Making a bootstrap see the offset charge of a loop of three Josephson junctions

Superconducting islands 1 and 2 and the ground, 0, are joined by the junctions 1–0, 1–2 (flux phase π) and 2–0. A junction of the default area, 1, has capacitance C and Josephson energy 0.5, in units of e²/2C. A further capacitance C joins each of 1–0 and 2–0. H = 4(n − g)ᵀc⁻¹(n − g) + V, where c is the capacitance matrix in units of C, nⱼ = −i ∂/∂φⱼ counts Cooper pairs, with no cut-off, the offset charges are g = (0.5, 0), and
  V = −0.5 cos φ₁ − 0.5 cos φ₂ + 0.5 cos(φ₁ − φ₂).
Bound the ground energy E₀.

Bounds, including those on the charging energy, ε and the shift, are rounded outwards (lower ones down, upper ones up). Gaps and percentages come from the printed numbers.

Here c = [3, −1; −1, 3], so the charging energy at g = 0 is 1.5n₁² + n₁n₂ + 1.5n₂². With the offsets it is 1.5n₁² + n₁n₂ + 1.5n₂² − 1.5n₁ − 0.5n₂ + 0.375. With uⱼ = exp(iφⱼ), n − g has the same commutators as n, so squares alone can't prove more than the ground energy at g = 0. But charges are integers, which makes each of these products P nonnegative:
  n₁(n₁ − 1), n₂(n₂ − 1), (n₁ + n₂)(n₁ + n₂ − 1), (n₁ − n₂)(n₁ − n₂ − 1)

Subtracting
  0.8n₁(n₁ − 1) + 0.3(n₁ + n₂)(n₁ + n₂ − 1)
leaves the charging energy 0.4n₁² + 0.4n₁n₂ + 1.2n₂² − 0.4n₁ − 0.2n₂ + 0.375, which is at least 0.275 for all real n. Its offset can only raise the energy, so E₀ ≥ 0.275 + min ε, where ε is the local energy of any exp F under 0.4n₁² + 0.4n₁n₂ + 1.2n₂² + V. Take
  F = 0.5 cos φ₁ + 0.3 cos φ₂ − 0.3 cos(φ₁ − φ₂)
  ∂₁F = −0.5 sin φ₁ + 0.3 sin(φ₁ − φ₂)
  ∂₂F = −0.3 sin φ₂ − 0.3 sin(φ₁ − φ₂)
  ε = −0.158 − 0.21 cos φ₁ − 0.11 cos φ₂ + 0.05 cos 2φ₁ + 0.03 cos(φ₁ + φ₂) + 0.11 cos(φ₁ − φ₂) + 0.054 cos 2φ₂ − 0.03 cos(2φ₁ − φ₂) − 0.09 cos(φ₁ − 2φ₂) + 0.054 cos(2φ₁ − 2φ₂)
A sum of squares proves ε ≥ −0.34, so E₀ ≥ −0.065. On the charge states (0, −1), (0, 0), (1, 0), (1, 1), (2, −1),
  H = [2.375, −0.25, 0, 0, 0; −0.25, 0.375, −0.25, 0, 0; 0, −0.25, 0.375, −0.25, 0.25; 0, 0, −0.25, 2.375, 0; 0, 0, 0.25, 0, 3.375],
and the vector (0.11, 0.96, 1, 0.11, −0.08) gives E₀ ≤ 0.089.

Level L imposes ⟨O†O⟩ ≥ 0 on products of up to L of V's exponentials, or up to L − 1 and one charge, and ⟨O†PO⟩ ≥ 0 on products of up to L − 1. The duals are checked exactly. The gap is the distance to the best upper bound, relative to the shift E₀(g) − E₀(0) ≈ 0.233.

L | free moments | lower bound without P | with P | gap | seconds
1 | 20 | −0.26 | −0.08 | 0.62 | 0.04
2 | 98 | −0.1685 | 0.0638 | 0.0075 | 0.4
3 | 248 | −0.167099 | 0.065530 | 8.2×10⁻⁵ | 9

A trial state with all |nⱼ| ≤ 15 gives E₀ ≤ 0.065549. At g = 0, the last bound without P and a similar trial state put E₀(0) in [−0.167099, −0.167055], so the shift lies in [0.232585, 0.232648]. At level 2 the heaviest term with P is about 0.76 O†PO, with P = n₁(n₁ − 1) and O ≈ 1 − 0.1u₁ + 0.1u₂ + 0.1u₂⁻¹ − 0.1u₁⁻¹ + 0.1u₁u₂⁻¹ + 0.1u₁⁻¹u₂, rounded to tenths and without any smaller terms.

kept at level 2 (selected cases) | lower bound | part of the full gain
no P | −0.1685 | 0%
only ⟨P⟩ ≥ 0 | −0.0022 | 71.6%
only single islands' P | 0.0381 | 88.9%
only P = n₁(n₁ − 1) | 0.0381 | 88.9%
only P = n₂(n₂ − 1) | −0.1685 | 0%
only P = (n₁ + n₂)(n₁ + n₂ − 1) | −0.0171 | 65.2%
everything | 0.0638 | 100%

The last optimum without P has ⟨n⟩ = g, and its least ⟨P⟩ is ⟨n₁(n₁ − 1)⟩ = −0.21, which no integer charge allows.

As the first offset varies:

g₁ | E₀, from level 2 and a trial state
0 | [−0.1685, −0.1670]
0.1 | [−0.1560, −0.1539]
0.2 | [−0.1177, −0.1152]
0.3 | [−0.0563, −0.0535]
0.4 | [0.0188, 0.0210]